Whole electrons as constraints: HBAs as the B–As bond stretches, (7e, 7o)

The model geometry is linear, with these bond lengths in Å: B–As 1.83; B–H 1.20. From there B–As is set to r = 1.83, 3.7, 4.6 and 5.9 Å, the pieces moving rigidly. At each point H is the Coulomb Hamiltonian of 7 electrons in the 7 active orbitals of a ²B₁ CASSCF/def2-SVP solution, with 16 inner orbitals (9 a₁, 1 a₂, 3 b₁, 3 b₂) kept full. This finite model is defined by its integrals in double precision, and its lower bounds say nothing about the continuum.

The active orbitals are rotated to diagonalize their Löwdin population on one side of the bond, A (B and H), assigned to A if that exceeds ½, and made natural within each side. At 5.9 Å, A has orbitals 1 and 2 of these (C2v labels), where outer means beyond the valence shells:
1 (a₁): σ on B; B 2p 50%, B 2s 47%
2 (b₂): B 2pπ
3 (a₁): As 4sσ
4 (b₁): As 4pπ
5 (b₂): As 4pπ
6 (a₁): As 4pσ
7 (b₁): outer As dπ

E(r) is H's lowest doublet eigenvalue, in millihartree (mEh) from −2259.166 hartree, and the stretching energy is E(5.9 Å) − E(1.83 Å). Do the density-matrix lower bounds share out fractions of an electron, and what does it buy to forbid that?

Energy bounds are rounded outwards (lower ones down, upper ones up). The gaps and percentages that follow come from the printed numbers.

⟨H⟩ is linear in the one- and two-electron density matrices (the moments), so its minimum under conditions that every state obeys is a lower bound, here certified in interval arithmetic. The minimizing moments are called the optimum. With annihilators a, occupations n = a†a and their total N, ⟨B†B⟩ ≥ 0 for any linear combination B of monomials aa (D), a†a† (Q) or a†a (G). For aaa (T1) or a†aa (T2), the three-electron terms cancel in ⟨B†B + BB†⟩ ≥ 0. With S_z = S = 1/2, the sum rules are ⟨X(N↑ − 4)⟩ = ⟨X(N↓ − 3)⟩ = ⟨XS₊⟩ = 0 for X = 1 or a†a.

A count K, meaning a sum of occupations with integer coefficients, has integer eigenvalues, so ⟨(K − j)(K − j − 1)⟩ ≥ 0 for every whole j. This cut is linear in the moments. It says that if ⟨K⟩ has the fractional part f, then K's variance is at least f(1 − f), where G only asks for 0.

Full CI gives a numerically exact trial state Ψ, and a stretching energy of 151.042 mEh. Each lower bound below is followed by its gap to the trial energy, as a share of that. N_A counts the active electrons on A, and is listed by its mean and variance (rounded and uncertified).
r | E ≤ | N_A in Ψ | E ≥ by DQG | its N_A | E ≥ by DQG+T1+T2 | its N_A
1.83 Å | 0.471 | 2.365, 0.715 | −13.21 (9.1%) | 2.394, 0.662 | −0.035 (0.34%) | 2.366, 0.710
3.7 Å | 148.031 | 2.016, 0.035 | 139.26 (5.8%) | 2.014, 0.040 | 147.861 (0.11%) | 2.016, 0.035
4.6 Å | 151.155 | 2.002, 0.003 | 144.71 (4.3%) | 2.001, 0.005 | 151.086 (0.046%) | 2.002, 0.003
5.9 Å | 151.513 | 2.000, 0.000 | 145.53 (4.0%) | 2.000, 0.000 | 151.452 (0.040%) | 2.000, 0.000
At 5.9 Å neither optimum clearly breaks the cut for N_A, but other counts can still be too sharp. (A's number of orbitals is 2 at 5.9 Å but 3 at 1.83 Å, which shifts N_A between rows by itself.)

At 5.9 Å, Ψ has the leading weights |1121110⟩ 0.989, |1112101⟩ 0.0050, |1110121⟩ 0.0050, |1101112⟩ 0.00064 (digits are occupations), and the mean occupations 1.00, 1.00, 1.99, 1.00, 1.00, 1.00, 0.01. The DQG optimum has 1.13, 0.87, 1.98, 1.00, 1.00, 1.00, 0.02. A search over coefficients 0 and ±1 now adds, at first one at a time, cuts that are violated by over 0.001 (n with no arrow counts both spins). Each line describes the optimum under the cuts above it, only the first few are shown, and a sum marked ≈ was taken before rounding. From DQG, each line's cut is the best of up to six tried.

From DQG, where E ≥ 145.53:
K = n₁ + n₃↓ + n₆ + n₇ − n₄ − n₅ has the mean 1.134 and the variance 0.042, below 0.134×0.866 = 0.116 (in Ψ, 1.003 and 0.043). Imposing ⟨(K − 1)(K − 2)⟩ ≥ 0 gains next to nothing.
K = n₃↑ + n₅↓ + n₇↑ − n₃↓ − n₇↓ has the mean 0.177 and the variance 0.119, below 0.177×0.823 = 0.146 (in Ψ, 0.233 and 0.199). Imposing ⟨K(K − 1)⟩ ≥ 0 gives E ≥ 145.66, with 2.2% of the gap closed so far.
K = n₂ + n₃↓ + n₅↑ − n₃↑ − n₆ has the mean 0.692 and the variance 0.171, below 0.692×0.308 = 0.213 (in Ψ, 0.772 and 0.193). Imposing ⟨K(K − 1)⟩ ≥ 0 gains next to nothing.
K = n₁↑ + n₂↑ + n₃↓ + n₄↑ + n₅↑ − n₃↑ has the mean 2.206 and the variance 0.146, below 0.206×0.794 = 0.164 (in Ψ, 2.214 and 0.198). Imposing ⟨(K − 2)(K − 3)⟩ ≥ 0 gives E ≥ 145.69, with 2.7% of the gap closed so far.
K = n₁↑ + n₂↑ + n₃↓ + n₅↑ + n₆↑ − n₃↑ has the mean 2.204 and the variance 0.138, below 0.204×0.796 = 0.162 (in Ψ, 2.214 and 0.198). Imposing ⟨(K − 2)(K − 3)⟩ ≥ 0 gives E ≥ 145.80, with 4.5% of the gap closed so far.

At 3.7 Å, the orbitals are 1 [σ on B, a₁], 2 [B 2pπ, b₂], 3 [As 4sσ, a₁], 4 [As 4pπ, b₂], 5 [As 4pπ, b₁], 6 [As 4pσ, a₁] and 7 [outer As dπ, b₁], with the first 2 on A. Ψ has the leading weights |1121110⟩ 0.953, |2121100⟩ 0.024, |0121120⟩ 0.0081, |1111201⟩ 0.0048, and the mean occupations 1.02, 1.00, 1.99, 1.00, 1.00, 0.98, 0.01. The DQG optimum has 1.13, 0.88, 1.98, 1.01, 1.02, 0.97, 0.02.

From DQG, where E ≥ 139.26:
K = n₁ + n₃↑ + n₆ + n₇↑ has the mean 1.134 + 0.989 + 0.965 + 0.010 ≈ 3.099 and, from its terms' variances and covariances, the variance 0.136 + 0.011 + 0.078 + 0.010 + 2(0.001 − 0.091 + 0.000 − 0.003 − 0.010 + 0.001) ≈ 0.031, below 0.099×0.901 = 0.089 (in Ψ, 3.006 and 0.017). Imposing ⟨(K − 3)(K − 4)⟩ ≥ 0 gives E ≥ 139.44, with 2.1% of the gap closed.
K = n₁↓ + n₂ + n₄ + n₇↑ − n₇↓ has the mean 2.633 and the variance 0.196, below 0.633×0.367 = 0.232 (in Ψ, 2.674 and 0.235). Imposing ⟨(K − 2)(K − 3)⟩ ≥ 0 gives E ≥ 139.46, with 2.3% of the gap closed so far.
K = n₃↑ + n₄↓ + n₇↑ − n₃↓ − n₇↓ has the mean 0.177 and the variance 0.128, below 0.177×0.823 = 0.146 (in Ψ, 0.224 and 0.195). Imposing ⟨K(K − 1)⟩ ≥ 0 gives E ≥ 139.52, with 3.0% of the gap closed so far.

The lower bounds after up to 109 such cuts each (at most 12 a round), with the share of each gap that the cut for N_A alone closes, and that all of them close (– if the search found none violated by over 0.001 at the start, or there was no gap):
r | DQG and cuts | N_A alone | all cuts | DQG+T1+T2 and cuts | N_A alone | all cuts
1.83 Å | −13.08 (9.0%) | – | 1.0% | −0.035 (0.34%) | – | –
3.7 Å | 139.75 (5.5%) | – | 5.6% | 147.861 (0.11%) | – | –
4.6 Å | 145.11 (4.0%) | – | 6.2% | 151.086 (0.046%) | – | –
5.9 Å | 145.96 (3.7%) | – | 7.2% | 151.452 (0.040%) | – | –

At 5.9 Å, DQG with cuts (22 s, the whole search included) is still looser than DQG+T1+T2 without (4.5 s). In this orbital space the stretching energy is at least 145.53 − 0.471 = 145.059 mEh by DQG, and at least 151.452 − 0.471 = 150.981 by DQG+T1+T2.